Onsager's lower bound for Sg³⁺

The seaborgium ion Sg³⁺ has 103 electrons and a fixed nucleus, with H = Σᵢ(−½∇ᵢ² − 106/rᵢ) + W (continuum, nonrelativistic, atomic units), where W sums 1/rᵢⱼ over 5253 pairs. Bound its lowest energy E by replacing W with a one-electron potential.

Bounds are rounded outwards (lower ones down, upper ones up). Gaps and percentages come from the printed numbers.

The Hartree–Fock determinant [Rn] 5f¹⁴ 6d³ ⁴F gives E ≤ −35923. Its repulsion, 13290, is a spherical Hartree energy of 13834 less X = 544 for exchange and self-interaction. Dropping W leaves hydrogenic shells with 2, 8, 18, 32 and 43 electrons, so E ≥ −106²(2/2 + 8/8 + 18/18 + 32/32 + 43/50) ≥ −54607.

Smear each electron into a unit cloud ∝ exp(−|x − xᵢ|²/s²). By Newton's theorem two clouds repel by at most 1/rᵢⱼ, and the 103 clouds minus any screening charge σ have positive Coulomb energy, a square that we drop. If σ is a sum of Gaussians with charges q and radii a,

W ≥ Σᵢu(rᵢ) − D,  u(r) = Σq erf(r/√(a² + s²))/r − 1/(√(2π)s),  D = ΣΣqq′/√(π(a² + a′²)).

The electrons are now independent, so E is at least the sum of the 103 lowest levels of −½∇² − 106/r + u, less D. One Gaussian, with q = 77.3, a = 0.2 and s = 0.052, makes u = 77.3 erf(r/√0.042704)/r − 1/(0.052√(2π)) and D = 77.3²/(0.2√(2π)) ≤ 11918.98. Sturm counts bound the levels from below, per electron: 1s² −5204.48, 2s² −1002.00, 2p⁶ −998.67, 3s² −264.00, 3p⁶ −257.81, 3d¹⁰ −244.73, 4s² −79.38, 4p⁶ −73.84, 4d¹⁰ −61.89, 5s² −41.97, 4f¹⁴ −41.48, 5p⁶ −39.70, 5d¹⁰ −35.24, 5f¹⁴ −28.67, 6s² −28.16, 6p⁶ −27.05, 6d³ −24.88, so E ≥ −26097.74 − 11918.98 ≥ −38017.

Mean radii run from 0.014 to 1.9, so let each electron take, at each r, the allowed s that makes u largest. Each row refits the parameters (the first four rows start from the later ones), and its gap is measured from −35923.

Gaussians in σ | total charge | allowed widths | E ≥ | gap | gap/X | seconds
1 | 77.3 | 0.052 | −38017 | 2094 | 3.85 | 1
5 | 102.8 | 0.04 | −37137 | 1214 | 2.23 | 1
5 | 102.8 | 0.024, 0.088 | −36692 | 769 | 1.41 | 2
5 | 102.8 | 0.018, 0.048, 0.15 | −36572 | 649 | 1.19 | 2
1 | 76.2 | all | −37644 | 1721 | 3.16 | 0.9
2 | 92.9 | all | −36640 | 717 | 1.32 | 1
3 | 99.7 | all | −36479 | 556 | 1.02 | 2
4 | 100.9 | all | −36458 | 535 | 0.983 | 3
5 | 102.5 | all | −36454 | 531 | 0.976 | 5
6 | 103.1 | all | −36453 | 530 | 0.974 | 5

Of the first row's gap, more Gaussians alone remove 42%, free widths alone 18%, and both 75%.

With the single width 0.04, (q, a) = (5.3, 0.047), (13.1, 0.084), (33.4, 0.2), (35.5, 0.55), (15.5, 1.3) gives D ≤ 13073.67 and, per electron, the lower bounds 1s² −5105.51, 2s² −935.11, 2p⁶ −923.25, 3s² −250.40, 3p⁶ −239.97, 3d¹⁰ −216.37, 4s² −74.54, 4p⁶ −68.89, 4d¹⁰ −57.09, 4f¹⁴ −39.36, 5s² −24.82, 5p⁶ −22.37, 5d¹⁰ −17.64, 6s² −12.56, 6p⁶ −11.84, 5f¹⁴ −11.73, 6d³ −10.78, so E ≥ −24062.40 − 13073.67 ≥ −37137.

The last row's (q, a) = (1.8, 0.014), (6.2, 0.04), (15.1, 0.099), (30.7, 0.22), (35.5, 0.56), (13.8, 1.3) gives D ≤ 13772.58 (the unrounded sum of self-energies near 92.3, 383, 919, 1709, 898, 58.4 and cross terms near 297, 307, 283, 129, 21.6, 989, 961, 442, 74.2, 2168, 1064, 180, 2044, 363, 391). At a few radii, with one term for each Gaussian and the smeared electron's self-energy last, adding the terms as rounded:

r | best s | u(r) | screened charge 106 − ru
0.01 | 0.010 | 106 + 166 + 171 + 157 + 72 + 12 − 40 = 644 | 99.6
0.03 | 0.016 | 57 + 140 + 165 + 156 + 71 + 12 − 25 = 576 | 88.7
0.1 | 0.034 | 18.0 + 61.6 + 124.3 + 145.8 + 70.7 + 12.0 − 11.7 = 420.7 | 63.9
0.3 | 0.082 | 6.0 + 20.7 + 50.3 + 95.1 + 64.7 + 11.7 − 4.9 = 243.6 | 32.9
1 | 0.29 | 1.80 + 6.20 + 15.10 + 30.70 + 34.62 + 9.82 − 1.38 = 96.86 | 9.1
3 | 1.1 | 0.60 + 2.07 + 5.03 + 10.23 + 11.83 + 4.54 − 0.36 = 33.94 | 4.2

Its lowest levels, beside those of the bare nucleus:

subshell | electrons | −106²/2n² | level ≥ | running sum
1s | 2 | −5618 | −4989.20 | −9978.40
2s | 2 | −1405 | −897.67 | −11773.74
2p | 6 | −1405 | −874.72 | −17022.06
3s | 2 | −624 | −239.90 | −17501.86
3p | 6 | −624 | −227.90 | −18869.26
3d | 10 | −624 | −204.96 | −20918.86
4s | 2 | −351 | −66.99 | −21052.84
4p | 6 | −351 | −61.06 | −21419.20
4d | 10 | −351 | −49.75 | −21916.70
4f | 14 | −351 | −33.74 | −22389.06
5s | 2 | −225 | −16.67 | −22422.40
5p | 6 | −225 | −14.11 | −22507.06
5d | 10 | −225 | −9.44 | −22601.46
6s | 2 | −156 | −3.62 | −22608.70
5f | 14 | −225 | −3.56 | −22658.54
6p | 6 | −156 | −2.80 | −22675.34
6d | 3 | −156 | −1.53 | −22679.93

So E ≥ −22679.93 − 13772.58 ≥ −36453, and the gap of 530 is 1.5% of the upper bound's size and 4.0% of the repulsion. Deleting each Gaussian in turn, without refitting, costs 93, 523, 1525, 2844, 1261 and 66.

Evaluating each step in the determinant splits the gap (uncertified):

source | first row | last row
smearing | 794 | 229
square: clouds about their spherical mean | 458 | 295
square: that mean minus σ | 713 | 2
the rest: orbital relaxation, mesh and rounding | 129 | 4

The hole energy, u minus the potential of σ, stands in for exchange. Per electron:

orbital | ⟨r⟩ | s there | exchange | hole energy | ratio
1s | 0.014 | 0.011 | −37.5 | −57.3 | 1.5
2s | 0.059 | 0.024 | −15.9 | −27.5 | 1.7
2p | 0.050 | 0.021 | −15.8 | −30.5 | 1.9
3s | 0.15 | 0.046 | −8.39 | −15.2 | 1.8
3p | 0.14 | 0.043 | −8.26 | −16.0 | 1.9
3d | 0.12 | 0.039 | −8.14 | −16.9 | 2.1
4s | 0.30 | 0.082 | −4.60 | −8.40 | 1.8
4p | 0.30 | 0.082 | −4.45 | −8.57 | 1.9
4d | 0.29 | 0.079 | −4.20 | −8.68 | 2.1
4f | 0.27 | 0.074 | −3.84 | −8.78 | 2.3
5s | 0.60 | 0.16 | −2.35 | −4.37 | 1.9
5p | 0.62 | 0.17 | −2.21 | −4.28 | 1.9
5d | 0.67 | 0.18 | −1.90 | −4.00 | 2.1
5f | 0.81 | 0.22 | −1.35 | −3.29 | 2.4
6s | 1.3 | 0.40 | −0.817 | −1.74 | 2.1
6p | 1.5 | 0.48 | −0.672 | −1.56 | 2.3
6d | 1.9 | 0.65 | −0.481 | −1.12 | 2.3

Summed over the determinant's electrons, hole energies overshoot exchange by 40, 111, 148, 146, 65 and 9.1 in shells n = 1, 2, 3, 4, 5 and 6. The gap is 390 times the 6d orbital's binding energy, 1.36, far too coarse for ionization energies.